Free energy of the spin-½ Heisenberg antiferromagnet in a field on the prismatic pentagonal lattice with two types of bond at T = 5

The infinite prismatic pentagonal lattice has sites A, B and C in each cell (x,y). With a bare letter meaning cell 0, the bonds of type 1 are the translates of A–C(0,−1), B–C and C–C(1,0); those of type 2 are the translates of A–B and A–B(−1,0). Each site has Pauli matrices σ = (X, Y, Z), and H is the sum of σᵢ·σⱼ over bonds of type 1, (1/4) σᵢ·σⱼ over bonds of type 2 and −4 Zᵢ over sites. Bound f = −T ln tr e^(−H/T) per site.

Bounds are rounded outwards (lower ones down, upper ones up). Gaps and their scale Δ come from the printed numbers, and Δ is rounded up.

Cover the lattice with copies of a tile of N sites. The product of their Gibbs states gives Nf ≤ −T ln tr e^(−H_tile/T) + ⟨cut bonds⟩ (Gibbs–Bogoliubov).

The tile 1 = B, 2 = C, 3 = A(0,1) has these levels, with Sᶻ = ΣZᵢ/2.
total spin 1/2: −4, 0
total spin 3/2: 2
These are without the field, which adds −8 Sᶻ.
The trace is e^(2) + e^(8/5) + e^(4/5) + e^(2/5) + 1 + … ≈ 17.871, and the cut bonds add 0.3778, so f ≤ −4.6793.

The tile 1 = B, 2 = C, 3 = B(1,0), 4 = C(1,0), 5 = A(0,1), 6 = A(1,1), repeated by (2,0) and (0,1), has these levels.
total spin 0: −3 − 4√2, −3 (×3), −3 + 4√2
total spin 1: the characteristic polynomial has the factor E³ + 7E² − 17E − 55, and the levels are −8.252, −5 (×2), −2.030, −1, 1 (×3), 3.283
total spin 2: −√17, −1, 3 (×2), √17
total spin 3: 5
These are without the field, which adds −8 Sᶻ.
With them unrounded, the trace is e^(4.02) + e^(19/5) + e^(17/5) + e^(3.25) + 4e^(13/5) + … ≈ 323.1, and the cut bonds add 0.488, so f ≤ −4.7336.

These are the bounds from the tiles found to keep the most squared coupling, with times that leave out that search.
N | bonds kept | f ≤ | time
3 | 2 of 5 | −4.6793 | 0.02 s
6 | 5 of 10 | −4.7336 | 0.03 s
9 | 8 of 15 | −4.7473 | 0.09 s
12 | 11 of 20 | −4.7546 | 4 s

Now order the sites by y, then x, then letter. Give each a shield, a few earlier sites, and let h be its bonds to earlier sites plus its field. By strong subadditivity, f is at least the mean over sites of ⟨h⟩ − T[S(site and shield) − S(shield)]. Each term alone is at least −T ln λmax(R), where R is e^(−h/T) traced over the site.
A has the earlier neighbours B(−1,0), C(0,−1), and R has eigenvalues 2.397, 2.522, 3.115, 3.3572. Its shield then grows by C(−1,0), C(1,−1), C(2,−1).
B has the earlier neighbour A, and R has eigenvalues 2.594, 2.7744. Its shield then grows by C(−1,0), C(1,−1), C(2,−1), C(3,−1).
C has the earlier neighbours B, C(−1,0), and R has eigenvalues 2.334, 2.675, 3.091, 3.9298. Its shield then grows by C(2,−1), C(1,−1), C(3,−1).
So −(5/3) ln(3.3572 × 2.7744 × 3.9298) gives f ≥ −6.01. The Markov entropy decomposition instead minimizes that mean over density matrices that agree wherever their images under H's symmetries overlap, with shields grown to k sites. Its gap to the best tiling's f ≤ −4.7546 is given relative to Δ = 1.33, the most that the best lower bound lets f lie below −T ln 2.
k | unknown averages | f ≥ | gap/Δ | time
1 | 20 | −4.8464 | 6.9% | 0.2 s
2 | 24 | −4.7993 | 3.4% | 0.1 s
3 | 81 | −4.7974 | 3.2% | 0.2 s
4 | 297 | −4.7953 | 3.1% | 0.7 s
5 | 1268 | −4.7952 | 3.1% | 7 s

These are some uncertified averages in the density matrices that attain those bounds.
average | k = 1 | k = 2 | k = 5
⟨XX⟩ on A, C(0,−1) | −0.207 | −0.175 | −0.172
⟨ZZ⟩ on A, C(0,−1) | 0.028 | 0.048 | 0.050
⟨XX⟩ on C, C(1,0) | −0.248 | −0.198 | −0.195
⟨ZZ⟩ on C, C(1,0) | −0.095 | −0.071 | −0.067
⟨XX⟩ on A, B | −0.054 | −0.043 | −0.034
⟨ZZ⟩ on A, B | 0.271 | 0.282 | 0.287
⟨Z⟩ on A | 0.549 | 0.556 | 0.557
⟨Z⟩ on C | 0.312 | 0.319 | 0.320
⟨ZZ⟩ on B(−1,0), C(0,−1) | 0.249 | 0.247 | 0.181

For comparison, the high-temperature series −T ln 2 − (153/16)T⁻¹ + (565/32)T⁻² + (3589/1536)T⁻³ is no bound. It is set beside the bounds on f here.
T | k = 3 ≥ | tiles ≤ | series
20 | −14.299 | −14.288 | −14.297
10 | −7.724 | −7.703 | −7.709
5 | −4.798 | −4.754 | −4.653
5/2 | −3.735 | −3.641 | −2.583
5/4 | −3.516 | −3.326 | 3.980